Concavity in a coupling for two electrons on a graph of five sites and five bonds

The bonds ⟨ij⟩ are 1–2, 2–3, 2–4, 3–4, 4–5. An up and a down electron hop with amplitude −t, and have energy U on the same site and V on bonded sites. Bound the lowest eigenvalue E(U) over the whole range given, and at its midpoint the ground-state mean O of dH/dU, which is the projector on sharing a site.
  (a) t = 1; V = 0; −7 ≤ U ≤ −1
  (b) t = 1; V = 0; 0 ≤ U ≤ 4
  (c) t = 2 on 1–2, 4–5 and 1 elsewhere; V = −2; −11 ≤ U ≤ −5

Bounds are rounded outwards (lower ones down, upper ones up). Percentages come from the rounded numbers as printed.

(a) Let ψ depend on the particles' sites, in the order named. No off-diagonal element is positive, so by Perron–Frobenius some ground state is nonnegative and has every symmetry. Up to the site permutation (1 5)(2 4), and exchanging the electrons, the amplitudes (with their weights) are ψ₁ on [1,1] (2), ψ₂ on [1,2] (4), ψ₃ on [1,3] (4), ψ₄ on [1,4] (4), ψ₅ on [1,5] (2), ψ₆ on [2,2] (2), ψ₇ on [2,3] (4), ψ₈ on [2,4] (2), ψ₉ on [3,3] (1). The weight w counts the configurations that share an amplitude. H is symmetric for the squared norm Σ wψ², and ⟨H⟩ = Σ wψ(Hψ)/Σ wψ². On the amplitudes, H acts as
  (Hψ)₁ = Uψ₁ − 2ψ₂
  (Hψ)₂ = −ψ₁ − ψ₃ − ψ₄ − ψ₆
  (Hψ)₃ = −ψ₂ − ψ₄ − ψ₇
  (Hψ)₄ = −ψ₂ − ψ₃ − ψ₅ − ψ₈
  (Hψ)₅ = −2ψ₄
  (Hψ)₆ = −2ψ₂ + Uψ₆ − 2ψ₇ − 2ψ₈
  (Hψ)₇ = −ψ₃ − ψ₆ − ψ₇ − ψ₈ − ψ₉
  (Hψ)₈ = −2ψ₄ − 2ψ₆ − 2ψ₇
  (Hψ)₉ = −4ψ₇ + Uψ₉

For any positive ψ, the lowest level is a weighted average of the entry-by-entry ratios Hψ/ψ, as the overlap of ψ with that nonnegative ground state shows. So the least ratio is a lower bound (Barta). Barta's bound at the two ends:
  at U = −7, ψ = (14, 10, 4, 4, 1, 60, 17, 19, 45) gives Hψ = (−118, −82, −31, −34, −8, −512, −145, −162, −383) and E ≥ −128/15 ≥ −8.54
  at U = −1, ψ = (12, 22, 18, 20, 9, 58, 43, 49, 44) gives Hψ = (−56, −108, −85, −98, −40, −286, −212, −242, −216) and E ≥ −242/49 ≥ −4.94
A minimum of linear functions is concave, so in between E lies above the chord through these bounds: E ≥ −4.34 + 0.6U.

The trial state (3, 3, 2, 2, 1, 14, 6, 7, 10) gives
  E ≤ [−36 − 252 − 88 − 104 − 8 − 896 − 936 − 616 − 240 + (18 + 392 + 100)U]/(18 + 36 + 16 + 16 + 2 + 392 + 144 + 98 + 100) = (−3176 + 510U)/822,
so −6.740 ≤ E(−4) ≤ −6.34. The midpoint's ground state is a trial state at both ends, so E(midpoint ± s) ≤ E(midpoint) ± sO. Thus (−4.94 + 6.34)/3 ≤ O ≤ (−6.34 + 8.54)/3, or 0.466 ≤ O ≤ 0.734. Numerically (uncertified) E(−4) ≈ −6.353 and O ≈ 0.615, so the range is 44% of |O|.

(b) Now
  (Hψ)₁ = Uψ₁ − 2ψ₂
  (Hψ)₂ = −ψ₁ − ψ₃ − ψ₄ − ψ₆
  (Hψ)₃ = −ψ₂ − ψ₄ − ψ₇
  (Hψ)₄ = −ψ₂ − ψ₃ − ψ₅ − ψ₈
  (Hψ)₅ = −2ψ₄
  (Hψ)₆ = −2ψ₂ + Uψ₆ − 2ψ₇ − 2ψ₈
  (Hψ)₇ = −ψ₃ − ψ₆ − ψ₇ − ψ₈ − ψ₉
  (Hψ)₈ = −2ψ₄ − 2ψ₆ − 2ψ₇
  (Hψ)₉ = −4ψ₇ + Uψ₉

Barta's bound at the two ends:
  at U = 0, ψ = (10, 23, 20, 23, 10, 53, 46, 53, 40) gives Hψ = (−46, −106, −92, −106, −46, −244, −212, −244, −184) and E ≥ −106/23 ≥ −4.61
  at U = 4, ψ = (6, 20, 21, 25, 13, 26, 38, 45, 20) gives Hψ = (−16, −78, −83, −99, −50, −102, −150, −178, −72) and E ≥ −3.96
The chord gives E ≥ −4.61 + 0.1625U.

The trial state (2, 6, 6, 7, 3, 10, 12, 14, 8) gives
  E ≤ [−48 − 600 − 600 − 812 − 84 − 1280 − 2400 − 1624 − 384 + (8 + 200 + 64)U]/(8 + 144 + 144 + 196 + 18 + 200 + 576 + 392 + 64) = (−7832 + 272U)/1742,
so −4.285 ≤ E(2) ≤ −4.18. The ends then give (−3.96 + 4.18)/2 ≤ O ≤ (−4.18 + 4.61)/2, or 0.110 ≤ O ≤ 0.215. Numerically E(2) ≈ −4.185 and O ≈ 0.161, so the range is 65% of |O|.

(c) Now
  (Hψ)₁ = Uψ₁ − 4ψ₂
  (Hψ)₂ = −2ψ₁ − 2ψ₂ − ψ₃ − ψ₄ − 2ψ₆
  (Hψ)₃ = −ψ₂ − ψ₄ − 2ψ₇
  (Hψ)₄ = −ψ₂ − ψ₃ − 2ψ₅ − 2ψ₈
  (Hψ)₅ = −4ψ₄
  (Hψ)₆ = −4ψ₂ + Uψ₆ − 2ψ₇ − 2ψ₈
  (Hψ)₇ = −2ψ₃ − ψ₆ − 3ψ₇ − ψ₈ − ψ₉
  (Hψ)₈ = −4ψ₄ − 2ψ₆ − 2ψ₇ − 2ψ₈
  (Hψ)₉ = −4ψ₇ + Uψ₉

Barta's bound at the two ends:
  at U = −11, ψ = (32, 16, 3, 4, 2, 53, 9, 13, 18) gives Hψ = (−416, −209, −38, −49, −16, −691, −117, −166, −234) and E ≥ −209/16 ≥ −13.07
  at U = −5, ψ = (30, 29, 10, 13, 6, 58, 23, 32, 24) gives Hψ = (−266, −257, −88, −115, −52, −516, −203, −278, −212) and E ≥ −258/29 ≥ −8.90
The chord gives E ≥ −5.425 + 0.695U.

The trial state (9, 6, 1, 2, 1, 15, 4, 5, 5) gives
  E ≤ [−432 − 1512 − 64 − 152 − 16 − 1260 − 624 − 560 − 80 + (162 + 450 + 25)U]/(162 + 144 + 4 + 16 + 2 + 450 + 64 + 50 + 25) = (−4700 + 637U)/917,
so −10.985 ≤ E(−8) ≤ −10.68. The ends then give (−8.9 + 10.68)/3 ≤ O ≤ (−10.68 + 13.07)/3, or 0.593 ≤ O ≤ 0.797. Numerically E(−8) ≈ −10.705 and O ≈ 0.707, so the range is 29% of |O|.